Masses 1, 2, 5 and 10 with charges 1, 2, 3 and 1 in a 3D trap, at coupling 0.2

In the 3D continuum (ħ = 1), with no exchange symmetry imposed,
H = p₁²/2 + p₂²/4 + p₃²/10 + p₄²/20 + r₁²/2 + r₂² + 3r₃²/2 + r₄²/2 + 0.4/r₁₂ + 0.6/r₁₃ + 0.2/r₁₄ + 1.2/r₂₃ + 0.4/r₂₄ + 0.6/r₃₄.
Bound the lowest energy E.

Final and intermediate bounds are rounded outwards (lower ones down, upper ones up), with their coefficients rounded in the safe direction. Gaps come from the printed bounds.

1. No repulsion. Dropping the positive repulsion leaves independent oscillators, so E ≥ (3/2)(1 + 1 + √15/5 + √10/10) ≥ 4.636.

2. Tangents. By convexity in r², g/r ≥ 3g/(2d) − gr²/(2d³):
d = 1.7: 0.4/r₁₂ ≥ 0.3529 − 0.082r₁₂²/2
d = 1.6: 0.6/r₁₃ ≥ 0.5625 − 0.147r₁₃²/2
d = 2: 0.2/r₁₄ ≥ 0.15 − 0.025r₁₄²/2
d = 1.3: 1.2/r₂₃ ≥ 1.3846 − 0.547r₂₃²/2
d = 1.4: 0.4/r₂₄ ≥ 0.4285 − 0.146r₂₄²/2
d = 1.2: 0.6/r₃₄ ≥ 0.75 − 0.348r₃₄²/2
The potential is then at least 3.6285 + Σ Kᵢⱼrᵢ·rⱼ/2, with K = [0.746, 0.082, 0.147, 0.025; 0.082, 1.225, 0.547, 0.146; 0.147, 0.547, 1.958, 0.348; 0.025, 0.146, 0.348, 0.481].

3. A sum of squares. For symmetric B and the mass matrix M, Σ ‖(∇ⱼ + (Br)ⱼ)ψ‖²/(2mⱼ) ≥ 0 says that the kinetic energy plus r·BM⁻¹Br/2 is at least (3/2)Σ Bᵢᵢ/mᵢ. B = [0.85, 0.05, 0.09, 0.01; 0.05, 1.53, 0.39, 0.12; 0.09, 0.39, 3.03, 0.4; 0.01, 0.12, 0.4, 2.07] leaves
K − BM⁻¹B = [0.02062, −0.00589, 0.00581, 0.00423; −0.00589, 0.02019, 0.00301, −0.00234; 0.00581, 0.00301, 0.02167, −0.0015; 0.00423, −0.00234, −0.0015, 0.01321],
which is diagonally dominant, hence nonnegative. Dropping it, E ≥ 3.6285 + (3/2)(0.85 + 1.53/2 + 3.03/5 + 2.07/10) ≥ 7.270.

4. A Gaussian trial state. In exp(−r·Cr/20), ⟨pᵢ²⟩ = 0.15Cᵢᵢ, and each Cartesian component has the covariance 5C⁻¹. A component of rᵢⱼ has the variance σ² = 5(C⁻¹ᵢᵢ + C⁻¹ⱼⱼ − 2C⁻¹ᵢⱼ), and ⟨1/rᵢⱼ⟩ = √(2/π)/σ. Take C = [8, 1, 1, 0; 1, 15, 4, 2; 1, 4, 29, 4; 0, 2, 4, 18], whose leading minors are 8, 119, 3316, 57356, with C⁻¹ = [7250, −442, −202, 94; −442, 4030, −494, −338; −202, −494, 2110, −414; 94, −338, −414, 3316]/57356.
Kinetic energy: 0.075(8 + 15/2 + 29/5 + 18/10) = 1.7325
Trap: (15/2)(7250 + 2·4030 + 3·2110 + 3316)/57356 ≤ 3.2634
Repulsion: √(22942.4/π)·(0.4/√12164 + 0.6/√9764 + 0.2/√10378 + 1.2/√7128 + 0.4/√8022 + 0.6/√6254) ≤ 3.2413
So E ≤ 1.7325 + 3.2634 + 3.2413 ≤ 8.238.

Result: 7.270 ≤ E ≤ 8.238. The gap is 26.9% of the trial energy's rise above step 1, 3.602.

Second case. With no exchange symmetry imposed,
H = p₁²/2 + p₂²/4 + p₃²/10 + p₄²/20 + r₁²/2 + r₂² + 3r₃²/2 + r₄²/2 + 1/r₁₂ + 1.5/r₁₃ + 0.5/r₁₄ + 3/r₂₃ + 1/r₂₄ + 1.5/r₃₄.

1. No repulsion. Dropping the positive repulsion leaves independent oscillators, so E ≥ (3/2)(1 + 1 + √15/5 + √10/10) ≥ 4.63.

2. Tangents. By convexity in r², g/r ≥ 3g/(2d) − gr²/(2d³):
d = 2: 1/r₁₂ ≥ 0.75 − 0.125r₁₂²/2
d = 1.8: 1.5/r₁₃ ≥ 1.25 − 0.258r₁₃²/2
d = 2: 0.5/r₁₄ ≥ 0.375 − 0.063r₁₄²/2
d = 1.6: 3/r₂₃ ≥ 2.812 − 0.733r₂₃²/2
d = 1.6: 1/r₂₄ ≥ 0.937 − 0.245r₂₄²/2
d = 1.5: 1.5/r₃₄ ≥ 1.5 − 0.445r₃₄²/2
The potential is then at least 7.624 + Σ Kᵢⱼrᵢ·rⱼ/2, with K = [0.554, 0.125, 0.258, 0.063; 0.125, 0.897, 0.733, 0.245; 0.258, 0.733, 1.564, 0.445; 0.063, 0.245, 0.445, 0.247].

3. A sum of squares. B = [0.73, 0.07, 0.19, 0.04; 0.07, 1.26, 0.62, 0.23; 0.19, 0.62, 2.54, 0.59; 0.04, 0.23, 0.59, 1.18] leaves
K − BM⁻¹B = [0.01127, 0.00532, −0.00128, −0.00139; 0.00532, 0.01613, 0.00057, −0.003; −0.00128, 0.00057, 0.01057, −0.00324; −0.00139, −0.003, −0.00324, 0.01009],
which is diagonally dominant, hence nonnegative. Dropping it, E ≥ 7.624 + (3/2)(0.73 + 1.26/2 + 2.54/5 + 1.18/10) ≥ 10.60.

4. A Gaussian trial state. Take C = [6, 1, 2, 1; 1, 12, 7, 2; 2, 7, 24, 6; 1, 2, 6, 12], whose leading minors are 6, 71, 1390, 14529, with C⁻¹ = [2508, −102, −150, −117; −102, 1464, −411, −30; −150, −411, 820, −329; −117, −30, −329, 1390]/14529.
Kinetic energy: 0.075(6 + 12/2 + 24/5 + 12/10) = 1.35
Trap: (15/2)(2508 + 2·1464 + 3·820 + 1390)/14529 ≤ 4.794
Repulsion: √(5811.6/π)·(1/√4176 + 1.5/√3628 + 0.5/√4132 + 3/√3106 + 1/√2914 + 1.5/√2868) ≤ 6.388
So E ≤ 1.35 + 4.794 + 6.388 ≤ 12.54.

Result: 10.60 ≤ E ≤ 12.54. The gap is 24.5% of the trial energy's rise above step 1, 7.91.

Third case. With no exchange symmetry imposed,
H = p₁²/2 + p₂²/4 + p₃²/10 + p₄²/20 + r₁²/2 + r₂² + 3r₃²/2 + r₄²/2 + 2/r₁₂ + 3/r₁₃ + 1/r₁₄ + 6/r₂₃ + 2/r₂₄ + 3/r₃₄.

1. No repulsion. As in the last case.

2. Tangents. By convexity in r², g/r ≥ 3g/(2d) − gr²/(2d³):
d = 2.11: 2/r₁₂ ≥ 1.421 − 0.213r₁₂²/2
d = 2.0324: 3/r₁₃ ≥ 2.214 − 0.358r₁₃²/2
d = 2.6: 1/r₁₄ ≥ 0.576 − 0.057r₁₄²/2
d = 2: 6/r₂₃ ≥ 4.5 − 0.75r₂₃²/2
d = 2: 2/r₂₄ ≥ 1.5 − 0.25r₂₄²/2
d = 2: 3/r₃₄ ≥ 2.25 − 0.375r₃₄²/2
The potential is then at least 12.461 + Σ Kᵢⱼrᵢ·rⱼ/2, with K = [0.372, 0.213, 0.358, 0.057; 0.213, 0.787, 0.75, 0.25; 0.358, 0.75, 1.517, 0.375; 0.057, 0.25, 0.375, 0.318].

3. A sum of squares. B = [0.58, 0.15, 0.29, 0.02; 0.15, 1.15, 0.65, 0.26; 0.29, 0.65, 2.44, 0.44; 0.02, 0.26, 0.44, 1.54] leaves
K − BM⁻¹B = [0.00749, 0.00153, −0.00135, −0.0027; 0.00153, 0.01199, 0.00411, 0.00026; −0.00135, 0.00411, 0.01157, 0.00222; −0.0027, 0.00026, 0.00222, 0.00792],
which is diagonally dominant, hence nonnegative. Dropping it, E ≥ 12.461 + (3/2)(0.58 + 1.15/2 + 2.44/5 + 1.54/10) ≥ 15.15.

4. A Gaussian trial state. Take C = [6, 2, 3, −1; 2, 10, 8, 3; 3, 8, 21, 6; −1, 3, 6, 13], whose leading minors are 6, 56, 798, 8395, with C⁻¹ = [1637, −231, −227, 284; −231, 1248, −409, −117; −227, −409, 652, −224; 284, −117, −224, 798]/8395.
Kinetic energy: 0.075(6 + 10/2 + 21/5 + 13/10) ≤ 1.238
Trap: (15/2)(1637 + 2·1248 + 3·652 + 798)/8395 ≤ 6.153
Repulsion: √(3358/π)·(2/√3347 + 3/√2743 + 1/√1867 + 6/√2718 + 2/√2280 + 3/√1898) ≤ 11.143
So E ≤ 1.238 + 6.153 + 11.143 ≤ 18.54.

Result: 15.15 ≤ E ≤ 18.54. The gap is 24.4% of the trial energy's rise above step 1, 13.91.